Local-energy lower bounds in the S sector of charges −2, −1, +3 with masses 1, 3, 3

Particles 1, 2 and 3 have charges −2, −1, +3 and masses 1, 3, 3, and move in continuous space. With ħ = 1,
H = p₁²/2 + p₂²/6 + p₃²/6 − 6/r₁ − 3/r₂ + 2/r₁₂,
where r₁ and r₂ are measured from particle 3 and p₃ = −p₁ − p₂.
The S sector has L = 0 and even parity. Its continuum starts at E∞ = −13.5, the 1s energy of the pair (1, 3), whose reduced mass is 0.75. Bound the bottom E₁ of its spectrum from below without knowing any higher level, with gaps relative to the binding energy B = E∞ − E₁.

Bounds and the final range are rounded outwards (lower ends down, upper ends up). Gaps come from the printed numbers.

Barta's inequality. Take φ = exp(−S), which needn't be normalizable. Writing ψ = φf gives ⟨H⟩ = ∫ |φ|² Σᵢ|∇ᵢf|²/(2mᵢ) + ⟨Hφ/φ⟩, so E₁ is at least the infimum of the local energy Hφ/φ = V + Σᵢ(ΔᵢS − |∇ᵢS|²)/(2mᵢ). The poles of the potential V cancel if S's slope in each distance is exactly that pair's reduced mass times its attraction, here 0.75 × 6, 1.5 × 3 and −0.75 × 2. That gives S₀ = 4.5r₁ + 4.5r₂ − 1.5r₁₂ and, with θᵢ the angle at particle i,
Hφ/φ = −21.75 + 6.75 cos θ₁ + 2.25 cos θ₂ − 6.75 cos θ₃.
This is least on a straight line, since a stationary triangle would need all three cosines' coefficients to share a strict sign. With particle 1, 2 or 3 in the middle it is −33, −24 or −6, so E₁ ≥ −33. Dropping the repulsion and p₃² gives −31.5, which is better. From above, 126 Hylleraas terms give E₁ ≤ −15.345, which sets the scale B ≈ 1.845.

Cubic corrections. Take S = S₀ + P/(ℓ² + r₁² + r₂²) with ℓ = 0.7, where the cubic P leaves those slopes unchanged wherever two particles meet. Hφ/φ is concave in P, so the best P solves a convex problem. Its terms were dropped one at a time, always the one least missed on a sample of triangles. The table admits them in the reverse order, and gives the best bound so far:
term added | E₁ ≥ | gap/B
r₁₂² | −33 | 9.6
r₂(r₁² − r₁₂²) | −26.9 | 6.3
r₁³ | −23.79 | 4.6
r₂³ | −23.52 | 4.4
r₁₂³ | −22.97 | 4.1
r₁(r₂² − r₁₂²) | −22.73 | 4.0
[r₁r₂(r₁ + r₂ − r₁₂) + r₁₂(r₁² + r₂²)/2] | −21.08 | 3.1
r₂² | −20.7 | 2.9
r₁² | −20.38 | 2.7
r₁₂(r₁² − r₂²) | −20.26 | 2.7
With all the terms, ℓ = 0.09 gives −21.94, ℓ = 0.3 gives −20.53 and ℓ = 2 gives −23.82.

Certificates. Clearing denominators turns Hφ/φ − E into a polynomial of degree 11, and its Bernstein coefficients are checked to be nonnegative on boxes of size and shape that cover all triangles, however large. With P's coefficients rounded, which can cost a little,
P = 0.769r₁₂² − 1.45r₂(r₁² − r₁₂²) proves E₁ ≥ −26.9;
P = 1.3r₁₂² − 0.99r₁³ − 0.75r₂(r₁² − r₁₂²) proves E₁ ≥ −23.83;
P = 0.424r₁² + 1.07r₂² + 1.33r₁₂² − 2.27r₁³ − 3.42r₂³ − 1.75r₁₂³ − 1.89r₁(r₂² − r₁₂²) − 2.54r₂(r₁² − r₁₂²) + 2.21[r₁r₂(r₁ + r₂ − r₁₂) + r₁₂(r₁² + r₂²)/2] proves E₁ ≥ −20.4. On a few triangles, the local energy of S₀ compares as follows with that for the last P, whose three parts use the unrounded slopes:
r₁, r₂, r₁₂ | Hφ/φ for S₀ | S's three slopes | V | terms linear in S | quadratic term | Hφ/φ
0.2, 0.4, 0.2 | −33.0 | 4.28, 3.59, −0.161 | −27.5 | 33.6 | −22.1 | −16.0
0.2, 0.4, 0.4 | −19.8 | 4.28, 3.76, 0.505 | −32.50 | 33.96 | −19.54 | −18.08
0.2, 0.4, 0.6 | −6.0 | 4.46, 4.14, 0.562 | −34.2 | 34.7 | −16.3 | −15.8
0.4, 0.2, 0.2 | −24.0 | 3.54, 4.52, −0.237 | −20.0 | 25.0 | −20.0 | −15.0
0.6, 0.8, 1 | −15.9 | 3.33, 2.35, 1.04 | −11.75 | 6.83 | −12.68 | −17.60
0.8, 1, 0.2 | −33.0 | 3.72, 2.23, −0.567 | −0.500 | 5.446 | −15.573 | −10.627
1, 0.4, 0.8 | −20.6 | 2.02, 4.27, 0.812 | −11.0 | 9.7 | −12.3 | −13.6
1.2, 1.6, 2 | −15.9 | 3.42, 1.82, 0.688 | −5.88 | 2.69 | −10.95 | −14.14

What holds the cubic bound down at ℓ = 0.7. The dual optimum (uncertified) is a distribution over the triangles where Hφ/φ is least. Each row merges nearby triangles and shows the heaviest:
weight | r₁, r₂, r₁₂
50% | 0.338, 0.565, 0.759
23% | 0.176, 0.176, ≈ 0 (flat)
9% | 0.386, 0.038, 0.348 (flat)
8% | infinitely large, as 1.00 : 1.00 : ≈ 0 (flat)
7% | infinitely large, as ≈ 0 : 1.00 : 1.00 (flat)
3% | ≈ 0, 0.441, 0.441 (flat)
< 1% | all others

Higher degrees. Take S = S₀ + P/(ℓ² + r₁² + r₂²)ⁿ, with P of degree 2n + 1 and ℓ from a coarse scan:
n | coefficients | ℓ | E₁ ≥ | gap/B | seconds
1 | 10 | 0.7 | −20.26 | 2.7 | 0.7
2 | 40 | 0.5 | −16.011 | 0.36 | 4
3 | 98 | 0.5 | −15.458 | 0.061 | 20
So −15.458 ≤ E₁ ≤ −15.345. The binding energy lies between 1.845 and 1.958.